Sums of squares for a spin-½ chain with XXZ, ZXX, XZZ, ZZX and XX terms

Each site n ∈ ℤ has a spin ½, with Pauli matrices Xₙ, Yₙ, Zₙ, and

H = Σₙ [XₙXₙ₊₁Zₙ₊₂ + ZₙXₙ₊₁Xₙ₊₂ − 1.5 (XₙZₙ₊₁Zₙ₊₂ + ZₙZₙ₊₁Xₙ₊₂) + 0.5 XₙXₙ₊₁].

Bound the ground-state energy per site, e, by writing H as a constant plus squares.

Bounds are rounded outwards (lower ones down, upper ones up). Gaps come from the printed numbers.

Term by term, e ≥ −5.5. Anticommuting terms do better, with a term shared among its translates where that helps: (0.5X₁X₂Z₃ − 0.75X₁Z₂Z₃ + 0.5X₃X₄Z₅ − 0.75X₃Z₄Z₅)² = 1.625 and (−0.75Z₁Z₂X₃ + 0.5X₂X₃ + Z₃X₄X₅ − 0.75Z₃Z₄X₅)² = 2.375, so e ≥ −√1.625 − √2.375 ≥ −2.816.

A square A†A has a nonnegative mean, and a Pauli string's lies in [−1, 1]. Write ≃ for equality once summed over translates.
A = 10 + 5X₃X₄ − Y₁Y₃ + 4X₁X₂Z₃ − 3X₁Z₂Z₃ + 3X₂X₃Z₄ − 4Z₂Z₃X₄ has A†A = 176 + 100X₃X₄ − 20Y₁Y₃ + 24X₁X₄ + 80X₁X₂Z₃ − 60X₁Z₂Z₃ − 8Z₁X₂X₃ + 6Z₁Z₂X₃ + 60X₂X₃Z₄ − 80Z₂Z₃X₄ + 18X₁Y₂Y₃Z₄ ≃ 176 + 100X₁X₂ − 20Y₁Y₃ + 24X₁X₄ + 140X₁X₂Z₃ − 60X₁Z₂Z₃ − 8Z₁X₂X₃ − 74Z₁Z₂X₃ + 18X₁Y₂Y₃Z₄.
B = 9 + 2Z₁X₂X₃ − 4Z₁Z₂X₃ + 3X₂X₃Z₄ − 4Z₂Z₃X₄ − 4Z₃Z₄X₅ has B†B = 142 + 12Z₁Z₄ + 36Z₁X₂X₃ − 72Z₁Z₂X₃ + 54X₂X₃Z₄ − 72Z₂Z₃X₄ − 72Z₃Z₄X₅ + 16Z₁Y₂Y₃X₄ ≃ 142 + 12Z₁Z₄ + 54X₁X₂Z₃ + 36Z₁X₂X₃ − 216Z₁Z₂X₃ + 16Z₁Y₂Y₃X₄.
C = 11 + 3Y₁Y₃ − 9X₁Z₂Z₃ + 6Z₁X₂X₃ − X₂X₃Z₄ − 7X₂Z₃Z₄ + 5Z₂X₃X₄ + 2Z₂Z₃X₄ has C†C = 326 + 66Y₁Y₃ − 38Y₂Y₄ − 36X₁X₄ − 12Z₁Z₄ + 36X₁X₂Z₃ − 198X₁Z₂Z₃ + 132Z₁X₂X₃ − 54Z₁Z₂X₃ − 22X₂X₃Z₄ − 154X₂Z₃Z₄ + 110Z₂X₃X₄ + 44Z₂Z₃X₄ − 18X₁Y₂Y₃Z₄ − 24Z₁Y₂Y₃X₄ ≃ 326 + 28Y₁Y₃ − 36X₁X₄ − 12Z₁Z₄ + 14X₁X₂Z₃ − 352X₁Z₂Z₃ + 242Z₁X₂X₃ − 10Z₁Z₂X₃ − 18X₁Y₂Y₃Z₄ − 24Z₁Y₂Y₃X₄.
The summand of H is then ≃ 0.00482 A†A + 0.0051 B†B + 0.00344 C†C − 2.69396 + 0.018 X₁X₂ + 0.00008 Y₁Y₃ + 0.00816 X₁X₄ − 0.01992 Z₁Z₄ + 0.00164 X₁X₂Z₃ + 0.00008 X₁Z₂Z₃ + 0.02248 Z₁X₂X₃ − 0.00732 Z₁Z₂X₃ − 0.02484 X₁Y₂Y₃Z₄ + 0.00096 Z₁Y₂Y₃X₄, so e ≥ −2.79744, after subtracting the sizes of the leftover strings.

Matrix-product states of bond dimension χ give e ≤ −1.980 (χ = 2), −2.103 (χ = 4), −2.110 (χ = 8) and −2.111 (χ = 16 to 32). From its unrounded means, the best has ⟨A†A⟩ = 57.3, ⟨B†B⟩ = 23.1 and ⟨C†C⟩ = 61.4. With their weights these contribute 0.276 + 0.118 + 0.211 = 0.605 to its excess of about 0.686 over −2.79744, and the leftover strings the rest. The best product state found has −1.860, which puts the correlation energy at about 0.251. Gaps to −2.111 below are fractions of that.

A semidefinite program finds the best squares built from all strings, of limited length, in a window of sites, with leftover terms of H bounded by their size:

most factors | most sites spanned | window | strings | e ≥ | gap | time
1 | 1 | 4 | 13 | −5.5 | 14× | 0.02 s
1 | 1 | 12 | 37 | −5.5 | 14× | 0.03 s
2 | 2 | 4 | 40 | −2.653 | 216% | 0.02 s
2 | 2 | 10 | 112 | −2.642 | 212% | 0.4 s
2 | 3 | 6 | 100 | −2.448 | 134% | 0.3 s
3 | 3 | 4 | 112 | −2.628 | 206% | 0.2 s
3 | 3 | 6 | 208 | −2.391 | 112% | 3 s
2 | 3 | 10 | 184 | −2.416 | 122% | 2 s

So −2.391 ≤ e ≤ −2.111. The lower bound comes from the row (3, 3, 6), by a separate certificate that is not printed. The row (2, 3, 6) falls from −2.448 to −2.575 when the squares may not use Zₙ anywhere, −2.496 without Xₙ, −2.485 without XₙXₙ₊₂, −2.482 without XₙXₙ₊₁, −2.480 without ZₙZₙ₊₂, −2.471 without ZₙXₙ₊₂, −2.471 without ZₙXₙ₊₁ and −2.471 without XₙZₙ₊₁. Other strings, which it uses no more than these, were not tested.

uncertified mean | best row's optimum | trial state
XₙXₙ₊₁Zₙ₊₂ | −0.448 | −0.367
ZₙXₙ₊₁Xₙ₊₂ | −0.448 | −0.367
XₙZₙ₊₁Zₙ₊₂ | 0.483 | 0.427
ZₙZₙ₊₁Xₙ₊₂ | 0.483 | 0.427
XₙXₙ₊₁ | −0.090 | −0.193
YₙYₙ₊₂ | 0.325 | 0.219
XₙXₙ₊₃ | 0.313 | 0.377
ZₙZₙ₊₃ | 0.362 | 0.413
XₙYₙ₊₁Yₙ₊₂Zₙ₊₃ | 0.313 | 0.088